# Selected configuration interaction with a rigorous bound on everything left out: 4 electrons in 5 orbitals of Fe(CN)₂(CH₃)₂

Fe(CN)₂(CH₃)₂, tetrahedral at the metal. Bond lengths in Å: C4–N5 1.17. We keep 4 electrons in 5 localized RHF/6-31G orbitals, and freeze the other 66. Filled in the mean field: 1 = π(C4–N5), 2 = πy(C4–N5). Empty: 3 = dxz(Fe), 4 = πy*(C4–N5), 5 = π*(C4–N5). The exchange integrals (pq|pq) listed below are rounded up, to keep the repulsion positive.

H = Σ h_pq E_pq + ½ Σ (pq|rs) (E_pq E_rs − δ_qr E_ps), where E_pq = a†_p↑ a_q↑ + a†_p↓ a_q↓. It is defined by these rounded integrals, in units of 5 millihartree, with h_pq = h_qp and (pq|rs) = (qp|rs) = (rs|pq). Any others are zero.
h11 = −375, h22 = −374, h33 = −152, h44 = −306, h55 = −305, h13 = −8, h15 = 20, h24 = 21, h35 = 6
(11|11) = 101, (11|22) = 92, (11|33) = 44, (11|44) = 96, (11|55) = 103, (22|22) = 100, (22|33) = 44, (22|44) = 103, (22|55) = 95, (33|33) = 160, (33|44) = 47, (33|55) = 48, (44|44) = 111, (44|55) = 102, (55|55) = 111
(12|12) = 4, (13|13) = 1, (14|14) = 4, (15|15) = 32, (24|24) = 32, (25|25) = 4, (34|34) = 1, (35|35) = 1, (45|45) = 5
(11|13) = 3, (11|15) = −8, (11|24) = −7, (11|35) = −1, (22|13) = 2, (22|15) = −6, (22|24) = −7, (33|13) = −5, (33|15) = 10, (33|24) = 10, (33|35) = 2, (44|13) = 3, (44|15) = −5, (44|24) = −6, (55|13) = 3, (55|15) = −5, (55|24) = −5
(12|45) = 4, (13|15) = −1, (13|24) = −1, (14|25) = 3, (15|24) = 25, (15|35) = 2, (24|35) = 1

Proved bounds are rounded outwards, and the gaps between them come from the printed numbers. Means, estimates and other approximate numbers below are rounded one at a time, so a list of them can miss its exact total in the last digit, and one that shows as zero may just be small.

Let E be the lowest energy of 4 electrons with total spin 0. Diagonalizing H among a few configurations gives an upper bound, and second-order perturbation theory estimates what the others add. The aim is to turn that estimate into a lower bound, without using any matrix element between two of the others. Write n1 = E_11, T12 = E_12 + E_21 and so on.

## A cheap bound that depends only on the occupations

Let δn = n − (2, 2, 0, 0, 0), and let X_pq be δn_p for p = q and T_pq for p < q. Let W = ½ Σ (pq|rs) X_pq X_rs, summed over p ≤ q and r ≤ s. Then H − W is a one-electron operator, which is h plus the mean field's Hartree potential, less its Hartree energy and the self-interaction ½ Σ (pr|rq) E_pq:
H − W = −1010 − 60 δn1 − 60 δn2 − 57.5 δn3 + 15.5 δn4 + 14.5 δn5 + 2 T13 − 1.5 T15 − 0.5 T24 + 3.5 T35
Completing the square on each T in W leaves a screened repulsion between the δn alone. Rounded, with its diagonal lowered until an exact Cholesky factorization shows that W − W′ is a sum of squares, it is
W′ = 44.5 δn1² + 46.5 δn2² + 64.5 δn3² + 50 δn4² + 50 δn5² + 85 δn1 δn2 + 61 δn1 δn3 + 87 δn1 δn4 + 94 δn1 δn5 + 54 δn2 δn3 + 97 δn2 δn4 + 89 δn2 δn5 + 62 δn3 δn4 + 63 δn3 δn5 + 93 δn4 δn5
Squaring a_p ± a_q and its adjoint shows that ±T_pq is at most n_p + n_q, at most 4 − n_p − n_q, and so at most 2. Bound each T in H − W by the first of these if the mean field puts fewer than two electrons in p and q, by the second if it puts more, and otherwise by 2. Then H ≥ M, where
M = −1018 − 60 δn1 − 60 δn2 − 61 δn3 + 15.5 δn4 + 11 δn5 + W′

From here on, write the occupations in a row, and measure energies from that of the mean-field determinant 22000, which is −937. M is −81 there, so it is a poor bound by itself. But it is positive for most occupations, and only six of the 45 ways to occupy the orbitals with this spin have M ≤ 0:
22000: −81, 21100: −25, 21010: −6, 21001: −2.5, 12100: −34, 12001: −9.5

## Completing the square on the coupling

Let P project on some chosen occupations, with all their spin couplings, and Q on the rest. Take an energy L below the M of all the rest, and let D = Q (M − L) Q and C = Q H P. Then
H − L = (D + C)† D⁻¹ (D + C) + Q (H − M) Q + [P (H − L) P − C† D⁻¹ C].
The first two terms are nonnegative, so E ≥ L whenever the small matrix in brackets is. That matrix is second-order perturbation theory, with M in its denominators in place of the true energies. In each round below, the matrix in brackets was checked to be positive in exact arithmetic, and the upper bound, which is the lowest eigenvalue of PHP rounded up, was checked too. We stop if the two bounds differ by less than 1 millihartree plus 12% of the upper bound's size. Start with P as the occupations just listed.

## Round 1

P has six states. The upper bound is −0.02, and the highest L that works is −40.46. The lowest eigenvector x of the matrix in brackets has its main weights of about 1.00 on 22000.
For the main occupations outside P, the table shows the length v of the part of Hx that has them, the mean energy H̄ of that part, and how much it lowers the energy of x in perturbation theory and in the bound. The table has up to ten of them, those for which its last column is largest.

| occupations | v | H̄ | M | v²/(H̄ − L) | v²/(M − L) |
| --- | --- | --- | --- | --- | --- |
| 20020 | 31.99 | 163.0 | 68 | 5.03 | 9.44 |
| 20002 | 4.00 | 137.0 | 91 | 0.09 | 0.12 |
| 11110 | 1.47 | 184.5 | 47 | 0.01 | 0.02 |
| 11011 | 47.35 | 222.4 | 67.5 | 8.53 | 20.77 |
| 10021 | 0.75 | 278.0 | 143.5 | 0.00 | 0.00 |
| 02200 | 0.73 | 321.0 | 109 | 0.00 | 0.00 |
| 02101 | 1.02 | 155.0 | 34.5 | 0.01 | 0.01 |
| 02020 | 4.00 | 136.0 | 100 | 0.09 | 0.11 |
| 02002 | 32.12 | 162.0 | 63 | 5.10 | 9.97 |
| 01012 | 0.95 | 278.0 | 142 | 0.00 | 0.00 |

Summed over everything outside P, with unrounded values, the energy of x is lowered by about 18.86 in perturbation theory and by 40.47 in the bound.
In the table, the difference is largest for 20020, 11011 and 02002, so move those into P.

## Round 2

P has ten states. The upper bound is −16.21, and the highest L that works is −17.73. The lowest eigenvector x of the matrix in brackets has its main weights of about 0.93 on 22000, 0.02 on 20020, 0.03 on 11011 and 0.02 on 02002.

Summed over everything outside P, with unrounded values, the energy of x is lowered by about 1.04 in perturbation theory and by 1.64 in the bound.
The two bounds are now close, so stop here.

## Result

So −954.73 ≤ E ≤ −953.21 is proved for this Hamiltonian. The window is 1.52 wide (about 7.6 millihartree), against the 16.21 by which the upper bound lies below the mean-field determinant. Diagonalizing in floating point gives E ≈ −954.18, which isn't part of the proof.

# The same method for one C–H σ bond and one C–O π bond of performic acid

Performic acid (CH₂O₃, SMILES O=COO, with its heavy atoms numbered from the left). Bond lengths in Å: O1–C 1.20; C–H5 1.10. We keep 4 electrons in 4 localized RHF/cc-pVDZ orbitals, and freeze the other 28. Filled in the mean field: 1 = σ(C–H5), 2 = π(O1–C). Empty: 3 = π*(O1–C), 4 = σ*(C–H5). The exchange integrals (pq|pq) listed below are rounded up, to keep the repulsion positive.

H = Σ h_pq E_pq + ½ Σ (pq|rs) (E_pq E_rs − δ_qr E_ps), where E_pq = a†_p↑ a_q↑ + a†_p↓ a_q↓. It is defined by these rounded integrals, in millihartree, with h_pq = h_qp and (pq|rs) = (qp|rs) = (rs|pq). Any others are zero.
h11 = −2191, h22 = −1869, h33 = −1530, h44 = −1266, h14 = −158, h23 = 57
(11|11) = 719, (11|22) = 346, (11|33) = 455, (11|44) = 645, (22|22) = 619, (22|33) = 503, (22|44) = 351, (33|33) = 545, (33|44) = 445, (44|44) = 634
(12|12) = 10, (13|13) = 37, (14|14) = 153, (23|23) = 135, (24|24) = 8, (34|34) = 26
(11|14) = 24, (11|23) = −90, (22|14) = 70, (22|23) = 105, (33|14) = 107, (33|23) = −22, (44|14) = 4, (44|23) = −78
(12|13) = −18, (12|24) = 7, (12|34) = −13, (13|24) = −13, (13|34) = 27, (14|23) = −31, (24|34) = −11

Let E be the lowest energy of 4 electrons with total spin 0.

## A cheap bound that depends only on the occupations

Let δn = n − (2, 2, 0, 0), and let X_pq be δn_p for p = q and T_pq for p < q. Let W = ½ Σ (pq|rs) X_pq X_rs, summed over p ≤ q and r ≤ s. Then H − W is a one-electron operator, which is h plus the mean field's Hartree potential, less its Hartree energy and the self-interaction ½ Σ (pr|rq) E_pq:
H − W = −5751 − 520.5 δn1 − 325 δn2 + 14.5 δn3 + 315.5 δn4 − T14 + 60 T23
Completing the square on each T in W leaves a screened repulsion between the δn alone. Rounded, with its diagonal lowered until an exact Cholesky factorization shows that W − W′ is a sum of squares, it is
W′ = 329 δn1² + 238 δn2² + 234.5 δn3² + 293.5 δn4² + 414 δn1 δn2 + 438 δn1 δn3 + 593 δn1 δn4 + 454 δn2 δn3 + 421 δn2 δn4 + 442 δn3 δn4
Squaring a_p ± a_q and its adjoint shows that ±T_pq is at most n_p + n_q, at most 4 − n_p − n_q, and so at most 2. Bound each T in H − W by the first of these if the mean field puts fewer than two electrons in p and q, by the second if it puts more, and otherwise by 2. Then H ≥ M, where
M = −5873 − 520.5 δn1 − 325 δn2 + 14.5 δn3 + 315.5 δn4 + W′

From here on, write the occupations in a row, and measure energies from that of the mean-field determinant 2200, which is −5418. M is −455 there, so it is a poor bound by itself. But it is positive for most occupations, and only two of the 19 ways to occupy the orbitals with this spin have M ≤ 0:
2200: −455, 2110: −97

## Completing the square on the coupling

In each round below, the matrix in brackets was checked to be positive in exact arithmetic, and the upper bound, which is the lowest eigenvalue of PHP rounded up, was checked too. Start with P as the occupations just listed.

## Round 1

P has two states. The upper bound is 0.0, and the highest L that works is −78.2. The lowest eigenvector x of the matrix in brackets has its main weights of about 0.98 on 2200 and 0.02 on 2110.

| occupations | v | H̄ | M | v²/(H̄ − L) | v²/(M − L) |
| --- | --- | --- | --- | --- | --- |
| 2020 | 156.7 | 986 | 298 | 23.1 | 65.3 |
| 2002 | 9.9 | 2131 | 1268 | 0.0 | 0.1 |
| 1201 | 4.8 | 1016 | 410.5 | 0.0 | 0.0 |
| 1111 | 59.0 | 1456 | 765.5 | 2.3 | 4.1 |
| 1021 | 6.2 | 1981 | 1157.5 | 0.0 | 0.0 |
| 0220 | 33.5 | 1526 | 1117 | 0.7 | 0.9 |
| 0202 | 151.8 | 1789 | 1335 | 12.3 | 16.3 |
| 0112 | 19.4 | 2317 | 1687 | 0.2 | 0.2 |

Summed over everything outside P, with unrounded values, the energy of x is lowered by about 38.6 in perturbation theory and by 87.0 in the bound.
In the table, the difference is largest for 2020, so move that into P.

## Round 2

P has three states. The upper bound is −19.2, and the highest L that works is −40.4. The lowest eigenvector x of the matrix in brackets has its main weights of about 0.98 on 2200 and 0.02 on 2020.

| occupations | v | H̄ | M | v²/(H̄ − L) | v²/(M − L) |
| --- | --- | --- | --- | --- | --- |
| 2002 | 5.0 | 2131 | 1268 | 0.0 | 0.0 |
| 1201 | 0.9 | 1016 | 410.5 | 0.0 | 0.0 |
| 1111 | 50.9 | 1413 | 765.5 | 1.8 | 3.2 |
| 1021 | 8.1 | 1981 | 1157.5 | 0.0 | 0.1 |
| 0220 | 34.0 | 1526 | 1117 | 0.7 | 1.0 |
| 0202 | 151.4 | 1789 | 1335 | 12.5 | 16.7 |
| 0112 | 7.1 | 2317 | 1687 | 0.0 | 0.0 |
| 0022 | 21.1 | 2733 | 2076 | 0.2 | 0.2 |

Summed over everything outside P, with unrounded values, the energy of x is lowered by about 15.3 in perturbation theory and by 21.2 in the bound.
In the table, the difference is largest for 1111 and 0202, so move those into P.

## Round 3

P has six states. The upper bound is −33.4, and the highest L that works is −35.3. The lowest eigenvector x of the matrix in brackets has its main weights of about 0.97 on 2200 and 0.02 on 2020.

Summed over everything outside P, with unrounded values, the energy of x is lowered by about 1.3 in perturbation theory and by 1.7 in the bound.
The two bounds are now close, so stop here.

## Result

So −5453.3 ≤ E ≤ −5451.4 is proved for this Hamiltonian. The window is 1.9 millihartree wide, against the 33.4 by which the upper bound lies below the mean-field determinant. Diagonalizing in floating point gives E ≈ −5452.8, which isn't part of the proof.

# The same method for 4 electrons in 4 orbitals of performic acid with its O1–C bond stretched to 1.65 Å

Performic acid (CH₂O₃, SMILES O=COO, with its heavy atoms numbered from the left), with its O1–C bond stretched from 1.20 to 1.65 Å. Bond lengths in Å: C–O3 1.32; C–H5 1.10. We keep 4 electrons in 4 localized RHF/cc-pVDZ orbitals, and freeze the other 28. Filled in the mean field: 1 = σ(C–H5), 2 = p(O1). Empty: 3 = π*(C–O3), 4 = σ*(C–H5). The exchange integrals (pq|pq) listed below are rounded up, to keep the repulsion positive.

H = Σ h_pq E_pq + ½ Σ (pq|rs) (E_pq E_rs − δ_qr E_ps), where E_pq = a†_p↑ a_q↑ + a†_p↓ a_q↓. It is defined by these rounded integrals, in units of 5 millihartree, with h_pq = h_qp and (pq|rs) = (qp|rs) = (rs|pq). Any others are zero.
h11 = −414, h22 = −328, h33 = −287, h44 = −228, h14 = −21, h23 = 1
(11|11) = 145, (11|22) = 52, (11|33) = 94, (11|44) = 129, (22|22) = 135, (22|33) = 70, (22|44) = 52, (33|33) = 107, (33|44) = 90, (44|44) = 127
(12|12) = 1, (13|13) = 9, (14|14) = 31, (23|23) = 14, (24|24) = 1, (34|34) = 6
(11|14) = 5, (11|23) = 13, (22|14) = 8, (22|23) = −25, (33|14) = 22, (33|23) = 11, (44|14) = −1, (44|23) = 12
(12|13) = 2, (12|34) = 1, (13|24) = 1, (13|34) = 6, (14|23) = 4, (24|34) = 1

Let E be the lowest energy of 4 electrons with total spin 0.

## A cheap bound that depends only on the occupations

Let δn = n − (2, 2, 0, 0), and let X_pq be δn_p for p = q and T_pq for p < q. Let W = ½ Σ (pq|rs) X_pq X_rs, summed over p ≤ q and r ≤ s. Then H − W is a one-electron operator, which is h plus the mean field's Hartree potential, less its Hartree energy and the self-interaction ½ Σ (pr|rq) E_pq:
H − W = −1053 − 113 δn1 − 29.5 δn2 − 27 δn3 + 51.5 δn4 − 17.5 T23
Completing the square on each T in W leaves a screened repulsion between the δn alone. Rounded, with its diagonal lowered until an exact Cholesky factorization shows that W − W′ is a sum of squares, it is
W′ = 66 δn1² + 41 δn2² + 42.5 δn3² + 57.5 δn4² + 75 δn1 δn2 + 83 δn1 δn3 + 118 δn1 δn4 + 80 δn2 δn3 + 76 δn2 δn4 + 83 δn3 δn4
Squaring a_p ± a_q and its adjoint shows that ±T_pq is at most n_p + n_q, at most 4 − n_p − n_q, and so at most 2. Bound each T in H − W by the first of these if the mean field puts fewer than two electrons in p and q, by the second if it puts more, and otherwise by 2. Then H ≥ M, where
M = −1088 − 113 δn1 − 29.5 δn2 − 27 δn3 + 51.5 δn4 + W′

From here on, write the occupations in a row, and measure energies from that of the mean-field determinant 2200, which is −998. M is −90 there, so it is a poor bound by itself. But it is positive for most occupations, and only three of the 19 ways to occupy the orbitals with this spin have M ≤ 0:
2200: −90, 2110: −84, 2020: −71

## Completing the square on the coupling

In each round below, the matrix in brackets was checked to be positive in exact arithmetic, and the upper bound, which is the lowest eigenvalue of PHP rounded up, was checked too. Start with P as the occupations just listed.

## Round 1

P has three states. The upper bound is −1.16, and the highest L that works is −5.89. The lowest eigenvector x of the matrix in brackets has its main weights of about 0.99 on 2200.

| occupations | v | H̄ | M | v²/(H̄ − L) | v²/(M − L) |
| --- | --- | --- | --- | --- | --- |
| 2002 | 0.59 | 440.0 | 162 | 0.00 | 0.00 |
| 1201 | 0.59 | 201.0 | 80 | 0.00 | 0.00 |
| 1111 | 8.04 | 256.0 | 85 | 0.25 | 0.71 |
| 1021 | 2.13 | 402.0 | 97 | 0.01 | 0.04 |
| 0220 | 8.61 | 262.0 | 184 | 0.28 | 0.39 |
| 0202 | 30.77 | 354.0 | 261 | 2.63 | 3.55 |
| 0112 | 2.60 | 415.0 | 265 | 0.02 | 0.02 |
| 0022 | 2.71 | 550.0 | 276 | 0.01 | 0.03 |

Summed over everything outside P, with unrounded values, the energy of x is lowered by about 3.20 in perturbation theory and by 4.75 in the bound.
In the table, the difference is largest for 1111 and 0202, so move those into P.

## Round 2

P has six states. The upper bound is −4.02, and the highest L that works is −4.61. The lowest eigenvector x of the matrix in brackets has its main weights of about 0.98 on 2200.

Summed over everything outside P, with unrounded values, the energy of x is lowered by about 0.34 in perturbation theory and by 0.61 in the bound.
The two bounds are now close, so stop here.

## Result

So −1002.61 ≤ E ≤ −1002.02 is proved for this Hamiltonian. The window is 0.59 wide (about 2.9 millihartree), against the 4.02 by which the upper bound lies below the mean-field determinant. Diagonalizing in floating point gives E ≈ −1002.35, which isn't part of the proof.

# The same method for 4 electrons in 4 orbitals of performic acid with its O1–C bond stretched to 1.95 Å

Performic acid (CH₂O₃, SMILES O=COO, with its heavy atoms numbered from the left), with its O1–C bond stretched from 1.20 to 1.95 Å. Bond lengths in Å: C–O3 1.32; C–H5 1.10. We keep 4 electrons in 4 localized RHF/cc-pVDZ orbitals, and freeze the other 28. Filled in the mean field: 1 = σ(C–H5), 2 = p(O1). Empty: 3 = π*(C–O3), 4 = σ*(C–H5). The exchange integrals (pq|pq) listed below are rounded up, to keep the repulsion positive.

H = Σ h_pq E_pq + ½ Σ (pq|rs) (E_pq E_rs − δ_qr E_ps), where E_pq = a†_p↑ a_q↑ + a†_p↓ a_q↓. It is defined by these rounded integrals, in units of 5 millihartree, with h_pq = h_qp and (pq|rs) = (qp|rs) = (rs|pq). Any others are zero.
h11 = −386, h22 = −332, h33 = −264, h44 = −206, h14 = −15, h23 = 4
(11|11) = 142, (11|22) = 44, (11|33) = 95, (11|44) = 128, (22|22) = 151, (22|33) = 52, (22|44) = 43, (33|33) = 113, (33|44) = 92, (44|44) = 127
(12|12) = 1, (13|13) = 8, (14|14) = 31, (23|23) = 4, (34|34) = 6
(11|14) = 3, (11|23) = 6, (22|14) = 6, (22|23) = −15, (33|14) = 22, (33|23) = 7, (44|14) = −1, (44|23) = 6
(12|13) = 1, (13|34) = 5, (14|23) = 2

Let E be the lowest energy of 4 electrons with total spin 0.

## A cheap bound that depends only on the occupations

Let δn = n − (2, 2, 0, 0), and let X_pq be δn_p for p = q and T_pq for p < q. Let W = ½ Σ (pq|rs) X_pq X_rs, summed over p ≤ q and r ≤ s. Then H − W is a one-electron operator, which is h plus the mean field's Hartree potential, less its Hartree energy and the self-interaction ½ Σ (pr|rq) E_pq:
H − W = −1012 − 105 δn1 − 20 δn2 − 35.5 δn3 + 54 δn4 − 0.5 T14 − 10.5 T23
Completing the square on each T in W leaves a screened repulsion between the δn alone. Rounded, with its diagonal lowered until an exact Cholesky factorization shows that W − W′ is a sum of squares, it is
W′ = 66 δn1² + 44 δn2² + 44 δn3² + 58 δn4² + 67 δn1 δn2 + 85 δn1 δn3 + 119 δn1 δn4 + 70 δn2 δn3 + 67 δn2 δn4 + 84 δn3 δn4
Squaring a_p ± a_q and its adjoint shows that ±T_pq is at most n_p + n_q, at most 4 − n_p − n_q, and so at most 2. Bound each T in H − W by the first of these if the mean field puts fewer than two electrons in p and q, by the second if it puts more, and otherwise by 2. Then H ≥ M, where
M = −1034 − 105 δn1 − 20 δn2 − 35.5 δn3 + 54 δn4 + W′

From here on, write the occupations in a row, and measure energies from that of the mean-field determinant 2200, which is −969. M is −65 there, so it is a poor bound by itself. But it is positive for most occupations, and only three of the 19 ways to occupy the orbitals with this spin have M ≤ 0:
2200: −65, 2110: −62.5, 2020: −24

## Completing the square on the coupling

In each round below, the matrix in brackets was checked to be positive in exact arithmetic, and the upper bound, which is the lowest eigenvalue of PHP rounded up, was checked too. Start with P as the occupations just listed.

## Round 1

P has three states. The upper bound is −0.05, and the highest L that works is −4.06. The lowest eigenvector x of the matrix in brackets has its main weights of about 1.00 on 2200.

| occupations | v | H̄ | M | v²/(H̄ − L) | v²/(M − L) |
| --- | --- | --- | --- | --- | --- |
| 2002 | 0.09 | 504.0 | 223 | 0.00 | 0.00 |
| 1201 | 0.07 | 196.0 | 99 | 0.00 | 0.00 |
| 1111 | 4.27 | 262.4 | 100.5 | 0.07 | 0.17 |
| 1021 | 0.52 | 481.0 | 138 | 0.00 | 0.00 |
| 0220 | 7.96 | 241.0 | 174 | 0.26 | 0.36 |
| 0202 | 30.99 | 343.0 | 273 | 2.77 | 3.47 |
| 0112 | 0.54 | 408.0 | 273.5 | 0.00 | 0.00 |
| 0022 | 0.48 | 625.0 | 310 | 0.00 | 0.00 |

Summed over everything outside P, with unrounded values, the energy of x is lowered by about 3.10 in perturbation theory and by 4.00 in the bound.
In the table, the difference is largest for 0202, so move that into P.

## Round 2

P has four states. The upper bound is −2.83, and the highest L that works is −3.30. The lowest eigenvector x of the matrix in brackets has its main weights of about 0.99 on 2200.

Summed over everything outside P, with unrounded values, the energy of x is lowered by about 0.28 in perturbation theory and by 0.46 in the bound.
The two bounds are now close, so stop here.

## Result

So −972.30 ≤ E ≤ −971.83 is proved for this Hamiltonian. The window is 0.47 wide (about 2.4 millihartree), against the 2.83 by which the upper bound lies below the mean-field determinant. Diagonalizing in floating point gives E ≈ −972.12, which isn't part of the proof.